Ternary alloy on the Kekulé-distorted honeycomb lattice: how to share the energy among clusters

The infinite Kekulé-distorted honeycomb lattice has sites (0,−2), (2,−2), (−2,0), (2,0), (−2,2), (0,2), repeated with periods (7,0) and (0,7), with metric R² = x² + xy + y². Each site holds an atom X, Y or Z. An X or Y has the energy −μ, and a pair of them has V, labelled by its symmetry class and species. Z has no energy.

class | R² | example | pairs per site
1 | 4 | (2,0) to (0,2) | 1
2 | 9 | (2,0) to (5,0) | 1/2

Bound the ground-state energy per site, E₀, for (V₁_XX, V₁_YY, V₁_XY, V₂_XX, V₂_YY, V₂_XY, μ_X, μ_Y) = (3, 1, −3, 1, 2, 2, 3, 2), (3, 3, 2, 2, −2, 2, 1, 2) and (12, 7, 7, −6, 3, −6, 6, 4).

With θ and P the fractions of sites and of ordered pairs that hold those species, the energy per site is E = V₁_XX P₁_XX + V₁_YY P₁_YY + 2V₁_XY P₁_XY + (1/2)V₂_XX P₂_XX + (1/2)V₂_YY P₂_YY + V₂_XY P₂_XY − μ_X θ_X − μ_Y θ_Y. If a cluster's energy ε averages to E over its symmetry images, then E₀ ≥ min ε. Equal shares divide each coefficient by the number of such terms in the cluster. Optimized shares, from a linear program, move weight between terms that are congruent under the lattice's symmetries. Consistent marginals also allow differences of congruent products that are not in H, which average to zero too. Every bound is checked exactly on all states. The clusters need not be nested, and a site's letter also stands for its value.

sites | cluster | terms in θ_X, θ_Y, P₁_XX, P₁_YY, P₁_XY, P₂_XX, P₂_YY, P₂_XY | states up to symmetry
4 | a (2,0), b (5,0), c (0,2), d (0,5) | 4, 4, 1, 1, 2, 2, 2, 4 | 45
6 | a (2,0), b (5,0), c (0,2), d (5,2), e (0,5), f (2,5) | 6, 6, 3, 3, 6, 3, 3, 6 | 138

For (3, 1, −3, 1, 2, 2, 3, 2), take species Y where 2x + y ≡ 2, 5, 10, 11 mod 14; otherwise species X (12-site cell). Its moments (θ_X, θ_Y, P₁_XX, P₁_YY, P₁_XY, P₂_XX, P₂_YY, P₂_XY) are (1/2, 1/2, 0, 0, 1/2, 1/3, 1/3, 1/6), so E₀ ≤ −14/3. The table gives a lowest state of each cluster under equal shares, and its lower bounds. Gaps, in brackets, are relative to the ordering energy (a uniformly random configuration’s energy minus this one’s), −3/2 + 14/3 = 19/6. Consistent marginals gain nothing over optimized shares on these clusters. An entry “same” repeats the bound to its left.

sites | lowest state | equal | optimized
4 | XXYX | −5 (11%) | −19/4 (2.6%)
6 | XXYYXY | −14/3 | same

So E₀ = −14/3. On 4 sites equal shares pick XXYX, which, averaged over the cluster's symmetries, gives ⟨aʸ⟩ = 1/2 but ⟨bʸ⟩ = 0 (aˣ is 1 if a holds X, and otherwise 0), although these are congruent.

For (3, 3, 2, 2, −2, 2, 1, 2), take species Y where 2x + y ≡ 2, 5, 10, 11 mod 14; otherwise species Z (12-site cell). Its moments are (0, 1/2, 0, 0, 0, 0, 1/3, 0), so E₀ ≤ −4/3. Gaps, in brackets, are relative to the ordering energy, 1/3 + 4/3 = 5/3. Consistent marginals gain nothing over optimized shares on these clusters.

sites | lowest state | equal | optimized
4 | ZYYY | −2 (40%) | −3/2 (10%)
6 | ZZYYZY | −4/3 | same

So E₀ = −4/3.

For (12, 7, 7, −6, 3, −6, 6, 4), take species X where 2x + y ≡ 2, 5, 10, 11 mod 14; otherwise species Z (12-site cell). Its moments are (1/2, 0, 0, 0, 0, 1/3, 0, 0), so E₀ ≤ −4. Gaps, in brackets, are relative to the ordering energy, −1/2 + 4 = 7/2. Consistent marginals gain nothing over optimized shares on these clusters.

sites | lowest state | equal | optimized
4 | ZXXX | −6 (57%) | −9/2 (14%)
6 | ZZXXZX | −4 | same

So E₀ = −4. On 4 sites equal shares pick ZXXX, which gives ⟨aˣ⟩ = 1/2 but ⟨bˣ⟩ = 1.

The linear programs took 0.05 s on 4 sites and 0.05 s on 6 sites.